Band minimum with Raman-type spin–orbit coupling, in a hexagonal lattice with plane group p6mm

A spin-½ particle in the infinite plane has H = p² + 0.3 p₁σy + 0.05 σz + V, where p₁ and p₂ are the components of −i∇ along ∇x and across it (on the side of ∇y), and

V = 0.5 C₁ − 0.3 C₂
C₁ = cos x + cos y + cos(x − y)
C₂ = cos(2x − y) + cos(x − 2y) + cos(x + y)

The coordinates are the phases bᵢ·r of the cell's reciprocal basis, so ∇² = ∂x² + ∂x∂y + ∂y², with energies in units of ħ²b₁²/2m. Reciprocal vectors G = (h, j) have integer entries, and |G|² = h² + hj + j². Bound its least energy E₁ over all Bloch vectors.

Bounds are rounded outwards (lower ones down, upper ones up), and squared distances are rounded up. Percentages come from the printed numbers.

Term by term V ≥ −(0.5×3 + 0.3×3) = −2.4, and subdividing the cell proves V ≥ v = −1.66. First bound E₀, the least energy of p² + V, whose eigenfunction is positive and so fully symmetric.

function | t = p² | mean square
f₁ = 1 | 0 | 1
f₂ = cos x + cos y + cos(x − y) | 1 | 3/2
f₃ = cos(2x − y) + cos(x − 2y) + cos(x + y) | 3 | 3/2
f₄ = cos 2x + cos 2y + cos(2x − 2y) | 4 | 3/2
f₅ = cos(3x − 2y) + cos(3x − y) + cos(2x − 3y) + cos(2x + y) + cos(x − 3y) + cos(x + 2y) | 7 | 3

C₁f₁ = f₂
C₂f₁ = f₃
Vf₁ = 0.5 f₂ − 0.3 f₃
C₁f₂ = (3/2) f₁ + f₂ + f₃ + (1/2) f₄
C₂f₂ = f₂ + f₄ + (1/2) f₅
Vf₂ = 0.75 f₁ + 0.2 f₂ + 0.5 f₃ − 0.05 f₄ − 0.15 f₅

Orthogonal to f₁ and f₂, p² + V ≥ t + v ≥ 3 − 1.66 = 1.34. So E = −0.425 is a lower bound if the Schur complement of p² + V − E on f₁ and f₂ is nonnegative. Each other function lowers that by at most the product of its couplings over t + v − E, which leaves [[a, b], [b, c]], with
a = 0.425 − 0.135/1.765 ≥ 0.3485
c = 2.4375 − 0.375/1.765 − 0.00375/2.765 − 0.0675/5.765 ≥ 2.2119
|b| = |0.75 + 0.225/1.765| ≤ 0.8775
As a > 0 and ac ≥ b², E₀ ≥ −0.425. From above, f₁ + u f₂ has energy (1.5 u + 1.8 u²)/(1 + 1.5 u²), and u = −0.34 gives E₀ ≤ −0.257. More functions give −0.35820 ≤ E₀ ≤ −0.35819.

Without V the least energy is min [p² − √(0.09 p² + 0.0025)] = −0.05, so E₁ ≥ −1.7100. Multiplying the minimizing spinor plane wave by that eigenfunction gives E₁ ≤ E₀ − 0.05 ≤ −0.4081. Completing squares, H = (p₁ + 0.15σy)² + p₂² − 0.0225 + 0.05σz + V. A gauge field, even a matrix one, can't bring the kinetic energy below that of the spinor's modulus, so this diamagnetic inequality gives E₁ ≥ E₀ − 0.0225 − 0.05 ≥ −0.4307. Or give a share s of p² to the spin terms and the rest to V, and add the two parts' least energies. These rows include the best of s = 0.1, 0.2, …, 0.9:

s | spin part ≥ | lattice part ≥ | E₁ ≥
0.2 | −0.1181 | −0.4228 | −0.5409
0.4 | −0.0674 | −0.5139 | −0.5813

V's symmetries that keep the two axes, with the spin turned to match and time reversed for each reflection, leave 1/4 of the zone, a quadrilateral with corners Γ = (0, 0), M = (1/2, 0), K = (1/3, 1/3) and K′ = (−1/3, 2/3). Keep 146 spinor waves, and use H ≥ p² − 0.3 |p| − 1.71 on the rest, with |p| ≥ |G| − max |k|, in a Schur complement at energy 0.4, to get a lower matrix. Cut the domain into cells, and let μ be the lower matrix's least eigenvalue at k, which is at most the lowest band there. For any point c, μ − |k − c|² is concave in k, so its least value at the corners bounds the whole cell. With rounded entries, eight triangles give E₁ ≥ −0.4232:

corners | μ there | c | squared distance to c | least difference
(−1/6, 1/3), (1/6, 1/6), K′ | −0.3626, −0.3818, −0.2821 | (0.02, 0.32) | 0.0326, 0.0226, 0.1226 | −0.4047
Γ, (1/12, 1/12), (−1/6, 1/3) | −0.4151, −0.4076, −0.3626 | (−0.01, 0.06) | 0.0031, 0.0115, 0.0565 | −0.4191
Γ, (1/4, 0), (1/12, 1/12) | −0.4151, −0.3956, −0.4076 | (0.09, 0) | 0.0081, 0.0256, 0.0065 | −0.4232
(1/12, 1/12), (1/6, 1/6), (−1/6, 1/3) | −0.4076, −0.3818, −0.3626 | (0.05, 0.12) | 0.0013, 0.0213, 0.0463 | −0.4089
(1/12, 1/12), (1/4, 0), (1/6, 1/6) | −0.4076, −0.3956, −0.3818 | (0.12, 0.07) | 0.0011, 0.0127, 0.0161 | −0.4087
(1/6, 1/6), K, K′ | −0.3818, −0.2821, −0.2821 | (0.02, 0.32) | 0.0226, 0.1026, 0.1226 | −0.4047
(1/6, 1/6), M, K | −0.3818, −0.3396, −0.2821 | (0.25, 0.13) | 0.0053, 0.0469, 0.0653 | −0.3871
(1/4, 0), M, (1/6, 1/6) | −0.3956, −0.3396, −0.3818 | (0.25, 0.03) | 0.0009, 0.0559, 0.0143 | −0.3965

Ritz's value at Γ gives E₁ ≤ −0.415075. The slack is the distance to the best upper bound, as a share of E₀ − E₁ ≈ 0.0569. Now bisect the worst cell repeatedly, each half keeping its parent's bound if that is better. Here the corner values and distances aren't rounded.

method | E₁ ≥ | slack | time
diamagnetic | −0.4307 | 27% | –
sharing, s = 0.2 | −0.5409 | 221% | –
two triangles | −0.4552 | 71% | 49 ms
eight triangles | −0.4225 | 13% | 0.3 s
30 triangles | −0.415079 | 0.0070% | 1.2 s

So −0.415079 ≤ E₁ ≤ −0.415075. The spin terms gain between 1.13 and 1.14 times what they do without V. At other couplings:

spin–orbit terms times | E₀ − E₁ | without V | a near-best k
0.5 | [0.0516, 0.0517] | 0.0500 | (0, 0)
1 | [0.0568, 0.0569] | 0.0500 | (0, 0)
1.5 | [0.0693, 0.0694] | 0.0630 | (0.17, 0)